An angle-dependent inverse-square term in two dimensions

(a) In polar coordinates in two dimensions, let K = −∇² − 4/r + V(θ)/r² with V = 1 − (1/5) cos 2θ − (1/2) cos 4θ (ħ²/2m = 1). Decide whether K is bounded below, and if so enclose its lowest energy E₀.
(b) As in (a), with V = 1 − (1/5) cos 2θ − cos 4θ.
(c) As in (a), with V = 1 − (1/5) cos 2θ − 2 cos 4θ.

Bounds are rounded outwards (lower ones down, upper ones up). Gaps and percentages come from the rounded numbers as printed.

(a) Let Λ be the lowest level of the angular operator H = −d²/dθ² + V. The radial problem has Λ/r², so by Hardy's inequality K is bounded below if Λ > 0, and not if Λ < 0. The ground state of H has no node, so work among states even in θ. With c = cos θ ∈ [−1, 1], V = −4c⁴ + 18c²/5 + 7/10.

For real W(θ), integrating ‖ψ′ + Wψ‖² by parts gives H = A†A + U, with A = d/dθ + W and U = V + W′ − W². As A†A ≥ 0, Λ ≥ inf U, and a number lies under U if the difference can be written with no negative term. With W = (bc³ + ac) sin θ, U = b²c⁸ + (2ab − b²)c⁶ + (a² − 2ab + 4b − 4)c⁴ + (−a² + 2a − 3b + 18/5)c² + 7/10 − a, and inf U is largest near a = −0.272 and b = 0.987. For W = (39c³/40 − 11c/40) sin θ,
  W′ = 39c⁴/10 − 139c²/40 + 11/40 and W² = −1521c⁸/1600 + 2379c⁶/1600 − 979c⁴/1600 + 121c²/1600
  U = 1521c⁸/1600 − 2379c⁶/1600 + 819c⁴/1600 + 79c²/1600 + 39/40
  U − 1393/1440 = (c² − 5/6)²(1521c⁴/1600 + 39c²/400 + 11/1000) + 103c⁴/32000 ≥ 0
so Λ ≥ 1393/1440 > 0.96736.

Take ψ = 1 − c²/8 + c⁴/4, so that ψ′ = (c/4 − c³) sin θ. Averaging over the normalized measure, ⟨cⁿ⁺²⟩/⟨cⁿ⟩ = (n + 1)/(n + 2) and odd moments vanish, so ⟨c²⟩ = 1/2, ⟨c⁴⟩ = 3/8, ⟨c⁶⟩ = 5/16, ⟨c⁸⟩ = 35/128, ⟨c¹⁰⟩ = 63/256 and ⟨c¹²⟩ = 231/1024. Then
  norm = ⟨c⁸/16 − c⁶/16 + 33c⁴/64 − c²/4 + 1⟩ = 35/2048 − 5/256 + 99/512 − 1/8 + 1 = 2183/2048
  kinetic = ⟨−c⁸ + 3c⁶/2 − 9c⁴/16 + c²/16⟩ = −35/128 + 15/32 − 27/128 + 1/32 = 1/64
  potential = ⟨−c¹²/4 + 19c¹⁰/40 − 359c⁸/160 + 45c⁶/16 − 581c⁴/128 + 137c²/40 + 7/10⟩ = −231/4096 + 1197/10240 − 2513/4096 + 225/256 − 1743/1024 + 137/80 + 7/10 = 10611/10240
and Λ ≤ (1/64 + 10611/10240)/(2183/2048) = 10771/10915 < 0.98681.

So K is bounded below. Its Friedrichs extension has E₀ = −16/(1 + 2√Λ)², which increases with Λ: E₀ ≥ −16/(1 + 2√(1393/1440))² > −1.81744 and E₀ ≤ −16/(1 + 2√(10771/10915))² < −1.79357.

So −1.81744 ≤ E₀ ≤ −1.79357, a gap of 1.3% of the binding energy. Numerically (uncertified) E₀ ≈ −1.793691. On the same scale the lower bound misses it by 1.3%, and the upper by 0.0067%.

(b) With c = cos θ ∈ [−1, 1], V = −8c⁴ + 38c²/5 + 1/5.

With W = (bc³ + ac) sin θ, U = b²c⁸ + (2ab − b²)c⁶ + (a² − 2ab + 4b − 8)c⁴ + (−a² + 2a − 3b + 38/5)c² + 1/5 − a, and inf U is largest near a = −0.727 and b = 1.95. For W = (2c³ − 11c/15) sin θ,
  W′ = 8c⁴ − 112c²/15 + 11/15 and W² = −4c⁸ + 104c⁶/15 − 781c⁴/225 + 121c²/225
  U = 4c⁸ − 104c⁶/15 + 781c⁴/225 − 91c²/225 + 14/15
  U − 114/125 = (c² − 4/5)²[4(c² − 1/15)² + 1/80] + (11/400)(c² − 4/15)² ≥ 0
so Λ ≥ 114/125 = 0.912.

Take ψ = 1 − c²/3 + c⁴/2, so that ψ′ = (2c/3 − 2c³) sin θ. Averaging over the normalized measure, ⟨cⁿ⁺²⟩/⟨cⁿ⟩ = (n + 1)/(n + 2) and odd moments vanish, so ⟨c²⟩ = 1/2, ⟨c⁴⟩ = 3/8, ⟨c⁶⟩ = 5/16, ⟨c⁸⟩ = 35/128, ⟨c¹⁰⟩ = 63/256 and ⟨c¹²⟩ = 231/1024. Then
  norm = ⟨c⁸/4 − c⁶/3 + 10c⁴/9 − 2c²/3 + 1⟩ = 35/512 − 5/48 + 5/12 − 1/3 + 1 = 1609/1536
  kinetic = ⟨−4c⁸ + 20c⁶/3 − 28c⁴/9 + 4c²/9⟩ = −35/32 + 25/12 − 7/6 + 2/9 = 13/288
  potential = ⟨−2c¹² + 137c¹⁰/30 − 2047c⁸/180 + 617c⁶/45 − 578c⁴/45 + 112c²/15 + 1/5⟩ = −231/512 + 2877/2560 − 14329/4608 + 617/144 − 289/60 + 56/15 + 1/5 = 2469/2560
and Λ ≤ (13/288 + 2469/2560)/(1609/1536) = 23261/24135 < 0.9638.

So K is bounded below. Its Friedrichs extension has E₀ = −16/(1 + 2√Λ)², which increases with Λ: E₀ ≥ −16/(1 + 2√(114/125))² > −1.8895 and E₀ ≤ −16/(1 + 2√(23261/24135))² < −1.8218.

So −1.8895 ≤ E₀ ≤ −1.8218, a gap of 3.7% of the binding energy. Numerically (uncertified) E₀ ≈ −1.82315. On the same scale the lower bound misses it by 3.6%, and the upper by 0.074%.

(c) With c = cos θ ∈ [−1, 1], V = −16c⁴ + 78c²/5 − 4/5.

With W = (bc³ + ac) sin θ, U = b²c⁸ + (2ab − b²)c⁶ + (a² − 2ab + 4b − 16)c⁴ + (−a² + 2a − 3b + 78/5)c² − a − 4/5, and inf U is largest near a = −1.57 and b = 3.74. For W = (15c³/4 − 13c/8) sin θ,
  W′ = 15c⁴ − 29c²/2 + 13/8 and W² = −225c⁸/16 + 105c⁶/4 − 949c⁴/64 + 169c²/64
  U = 225c⁸/16 − 105c⁶/4 + 885c⁴/64 − 493c²/320 + 33/40
  U − 7/10 = (225/16)(c⁴ − 14c²/15 + 1/20)² + (11/64)(c² − 73/110)² + 249/17600 ≥ 0
so Λ ≥ 7/10 = 0.7.

Take ψ = 1 − 3c²/4 + c⁴, so that ψ′ = (3c/2 − 4c³) sin θ. Averaging over the normalized measure, ⟨cⁿ⁺²⟩/⟨cⁿ⟩ = (n + 1)/(n + 2) and odd moments vanish, so ⟨c²⟩ = 1/2, ⟨c⁴⟩ = 3/8, ⟨c⁶⟩ = 5/16, ⟨c⁸⟩ = 35/128, ⟨c¹⁰⟩ = 63/256 and ⟨c¹²⟩ = 231/1024. Then
  norm = ⟨c⁸ − 3c⁶/2 + 41c⁴/16 − 3c²/2 + 1⟩ = 35/128 − 15/32 + 123/128 − 3/4 + 1 = 65/64
  kinetic = ⟨−16c⁸ + 28c⁶ − 57c⁴/4 + 9c²/4⟩ = −35/8 + 35/4 − 171/32 + 9/8 = 5/32
  potential = ⟨−16c¹² + 198c¹⁰/5 − 326c⁸/5 + 2607c⁶/40 − 829c⁴/20 + 84c²/5 − 4/5⟩ = −231/64 + 6237/640 − 1141/64 + 2607/128 − 2487/160 + 42/5 − 4/5 = 117/160
and Λ ≤ (5/32 + 117/160)/(65/64) = 284/325 < 0.874.

So K is bounded below. Its Friedrichs extension has E₀ = −16/(1 + 2√Λ)², which increases with Λ: E₀ ≥ −16/(1 + 2√(7/10))² = −16/(1 + √70/5)² > −2.239 and E₀ ≤ −16/(1 + 2√(284/325))² < −1.943.

So −2.239 ≤ E₀ ≤ −1.943, a gap of 15% of the binding energy. Numerically (uncertified) E₀ ≈ −1.9507. On the same scale the lower bound misses it by 15%, and the upper by 0.39%.